Metropolis dynamics of an Ising chain with a three-spin coupling

Each site of an infinite chain has a spin + or −. A configuration's weight has a factor 2 for each triple of consecutive spins whose product is + and 2 for each pair of equal neighbours. Each site flips at the rate min(1, new weight/old weight). Bound the generator's gap Δ in equilibrium.

All bounds are rounded outwards (lower ones down, upper ones up). The percentage width comes from the printed bounds, as does the percentage after “at least”, which is rounded down.

Minus the generator is H = Σhᵢ, where hᵢ flips site i (the dot), and is a projector times the sum g of its two rates:
context | + → − | − → + | g
++·++ | 1/32 | 1 | 33/32
++·+− −+·++ | 1/8 | 1 | 9/8
++·−+ +−·++ +−·−− −+·−− −−·+− −−·−+ | 1 | 1/2 | 3/2
++·−− −+·+− −−·++ −−·−− | 1/2 | 1 | 3/2
+−·+− +−·−+ −+·−+ | 1 | 1/8 | 9/8

Path coupling gives Δ ≥ κ if a one-site difference between two copies always heals faster, by κ, than it spreads. It spreads to a neighbour at the difference of that neighbour's two flip rates. The worst contexts, one for each net rate:
context | healing rate | spreading rates at offsets −2,−1,1,2 | net
++++·+++− | 33/32 | 3/32, 31/32, 31/32, 3/8 | −11/8
++++·++−− | 33/32 | 3/32, 31/32, 7/8, 1/2 | −45/32
−+++·+++− | 33/32 | 3/8, 31/32, 31/32, 3/8 | −53/32
−+++·++−− | 33/32 | 3/8, 31/32, 7/8, 1/2 | −27/16
−−++·++−− | 33/32 | 1/2, 7/8, 7/8, 1/2 | −55/32
So it fails.

On 2 free sites (in parentheses) between fixed ones, the slowest blocks of H are
++(++,+−,−+,−−)++: [[2,−1,−1,0], [−32,64,0,−32], [−32,0,64,−32], [0,−16,−16,32]]/32, characteristic polynomial x(x − 2)(16x² − 49x + 18), eigenvalues 0, (49 − √1249)/32, 2, (49 + √1249)/32
++(++,+−,−+,−−)+− (and 1 more with this spectrum): [[5,−4,−1,0], [−32,64,0,−32], [−32,0,64,−32], [0,−16,−4,20]]/32, characteristic polynomial x(x − 2)(256x² − 712x + 225), eigenvalues 0, (89 − √4321)/64, 2, (89 + √4321)/64
++(++,+−,−+,−−)−− (and 5 more with this spectrum): [[5,−4,−1,0], [−8,12,0,−4], [−8,0,16,−8], [0,−8,−4,12]]/8, characteristic polynomial x(32x³ − 180x² + 312x − 165), eigenvalues 0, 1.02, 1.80, 2.80
−+(++,+−,−+,−−)+−: [[2,−1,−1,0], [−8,16,0,−8], [−8,0,16,−8], [0,−1,−1,2]]/8, eigenvalues 0, 1/4, 2, 9/4
−+(++,+−,−+,−−)−− (and 2 more with this spectrum): [[2,−1,−1,0], [−2,4,0,−2], [−2,0,4,−2], [0,−1,−1,2]]/2, eigenvalues 0, 1, 2, 3

On 3 free sites, the slowest blocks of H are
++(+++,++−,+−+,+−−,−++,−+−,−−+,−−−)+− (and 1 more with this spectrum): [[6,−4,−1,0,−1,0,0,0], [−32,68,0,−32,0,−4,0,0], [−32,0,96,−32,0,0,−32,0], [0,−16,−4,36,0,0,0,−16], [−32,0,0,0,80,−16,−32,0], [0,−32,0,0,−32,96,0,−32], [0,0,−16,0,−16,0,64,−32], [0,0,0,−32,0,−4,−16,52]]/32, eigenvalues 0, 0.310, 1.12, 1.97, 2.25, …
−+(+++,++−,+−+,+−−,−++,−+−,−−+,−−−)+−: [[9,−4,−1,0,−4,0,0,0], [−32,80,0,−32,0,−16,0,0], [−32,0,96,−32,0,0,−32,0], [0,−16,−4,52,0,0,0,−32], [−32,0,0,0,80,−16,−32,0], [0,−32,0,0,−32,96,0,−32], [0,0,−4,0,−16,0,52,−32], [0,0,0,−16,0,−4,−16,36]]/32, eigenvalues 0, 0.295, (33 − √177)/16, 1.82, 2.23, …

A short certificate, checked exactly, is M = 0.5{h₁,h₂} + 0.5{h₂,h₃} + {h₁,h₃} + ΣᵢΣ_P aᵢ(P) g(P) Pᵢ ≥ 0, where h = Σg(P) P, with one projector P for each context:
context | g | a₁, a₂, a₃ | g − Σa
++·++ | 33/32 | 0.05, 0.8, 0.03 | 0.15125
++·+− | 9/8 | −0.05, 0.6, 0.42 | 0.155
++·−+ | 3/2 | 0.7, 0.55, 0.1 | 0.15
++·−− | 3/2 | 0.6, 0.5, 0.25 | 0.15
+−·++ | 3/2 | 0.1, 0.55, 0.7 | 0.15
+−·+− | 9/8 | −0.1, 0.6, 0.47 | 0.155
+−·−+ | 9/8 | 0.35, 0.2, 0.42 | 0.155
+−·−− | 3/2 | 0.6, 0.4, 0.35 | 0.15
−+·++ | 9/8 | 0.43, 0.6, −0.06 | 0.155
−+·+− | 3/2 | 0.6, 0.19, 0.56 | 0.15
−+·−+ | 9/8 | 0.4, 0.62, −0.05 | 0.155
−+·−− | 3/2 | 1, 0, 0.35 | 0.15
−−·++ | 3/2 | 0.22, 0.52, 0.61 | 0.15
−−·+− | 3/2 | 0.35, −0.05, 1.05 | 0.15
−−·−+ | 3/2 | 0.4, 0.4, 0.55 | 0.15
−−·−− | 3/2 | 0.47, 0.4, 0.48 | 0.15
The anticommutators have total weight 1 at each distance up to 2, as in H², and farther terms commute and have products ≥ 0. So the translates of M add up to at most H² − 0.15H, and Δ ≥ 0.15.

The transfer matrix on ++, +−, −+, −− is [[4,1,0,0], [0,0,1,4], [2,2,0,0], [0,0,2,2]]. From x⁴ − 6x³ + 6x² − 6x + 36 = 0 its top eigenvalue is 4.616, with left vector (1, 0.3500, 0.3078, 0.5353) and right (1, 0.6156, 0.7001, 0.5353). Unrounded, these give P(+++) = 0.5046, P(++−) = 0.0777, P(+−+) = 0.0309, P(+−−) = 0.0945, P(−++) = 0.0777, P(−+−) = 0.0478, P(−−+) = 0.0945, P(−−−) = 0.0723.

Upper bounds. A test function Σₓe^(ikx)uₓ gives Δ ≤ f/S, its Dirichlet form over its variance, per site. Below, [w] is 1 where the string w occurs and 0 elsewhere. For u = [+++] at k = 0, f sums probability × rate × |change|² over one direction of each move that contributes: ++(−→+)++ 0.011843 × 1 × 9; ++(−→+)+− 0.0072903 × 1 × 4; ++(−→+)−+ 0.033163 × 1/2 × 1; ++(−→+)−− 0.025358 × 1 × 1; −+(−→+)++ 0.0072903 × 1 × 4; −+(−→+)+− 0.0044877 × 1 × 1; +−(−→+)++ 0.033163 × 1/2 × 1; −−(−→+)++ 0.025358 × 1 × 1. S is the Fourier sum of the covariances at all distances, and both come from unrounded values. The best few distinct bounds from each length of string, with k the best multiple of π/2 or π/3 for each u:
u | mean | covariance at distance 0, 1, … | k | S | f | Δ ≤
spin | 0.415 | 0.827, 0.326, 0.139 | 0 | 2.26 | 0.679 | 0.301
[++] | 0.582 | 0.243, 0.166, 0.0983 | 0 | 1.018 | 0.2282 | 0.225
[+−] | 0.125 | 0.110, −0.0157, −0.00396 | 0 | 0.0889 | 0.0651 | 0.733
[+++] | 0.505 | 0.250, 0.183, 0.124 | 0 | 1.198 | 0.2533 | 0.212
[+−−] | 0.0945 | 0.0856, −0.00894, −0.00894 | 0 | 0.06600 | 0.05474 | 0.830
[++++] | 0.437 | 0.246, 0.188, 0.137, 0.0934 | 0 | 1.333 | 0.2930 | 0.220
Optimizing u on 3, 4, 5, 7, 9 sites (4, 8, 16, 64, 256 parameters, 0.6 s) gives Δ ≤ 0.2037, 0.1993, 0.1985, 0.1981, 0.1981 at k = 0.

Lower bounds. Let εₘ be the least nonzero level of m consecutive terms with the worst fixed boundary. Terms more than 2 apart commute, so their products are ≥ 0, and ‖h‖ ≤ 3/2. Squaring the block and adding its translates, as Knabe did, then gives Δ ≥ (mεₘ − 2² × 3/2)/(m − 2), which no length below makes positive. More flexibly, a semidefinite program makes Σᵢⱼhᵢhⱼ/(m − |i − j|) − γΣhᵢ/m + Y⊗1 − 1⊗Y ≥ 0 on the block, where Y acts on the excited states of m − 1 terms, within each class of strings that they connect. Over all translates Y cancels and only distant products are missing, so H² ≥ γH and Δ ≥ γ.
m | largest matrix | εₘ ≥ | that boundary | unknowns in Y | γ | seconds
3 | 8 | 0.2949 | −+…+− | 96 | 0.172 | 0.05
4 | 16 | 0.2831 | −+…+− | 448 | 0.1902 | 0.2
5 | 32 | 0.2548 | −+…+− | 1920 | 0.1954 | 2
6 | 64 | 0.2473 | −+…+− | – | not run | 0.03
7 | 128 | 0.2410 | −+…+− | – | not run | 0.1
8 | 256 | 0.2342 | −+…+− | – | not run | 0.7

What mattered at m = 5. Each version of that inequality is limited by a worst block state (uncertified), whose products at distance 0, 1, … add up to about the best γ, in units of its energy.
version | % of its energy in the leading contexts | products by distance | γ
Y = 0 | ++·++: 17, ++·+−: 17, −+·++: 17, ++·−+: 12, the rest: 37 | 1.263, −1.132, −0.168, 0.009, 0.003 | none
no products beyond distance 2 | ++·++: 48, ++·−+: 11, +−·++: 11, ++·+−: 6, the rest: 24 | 1.218, −0.970, −0.071 | 0.177
full | ++·++: 46, ++·−+: 11, +−·++: 11, ++·+−: 7, the rest: 25 | 1.227, −0.989, −0.055, 0.010, 0.002 | 0.1954

So 0.1954 ≤ Δ ≤ 0.1981, a width of 1.4% of the upper bound. The level ε₈ exceeds Δ by at least 18%.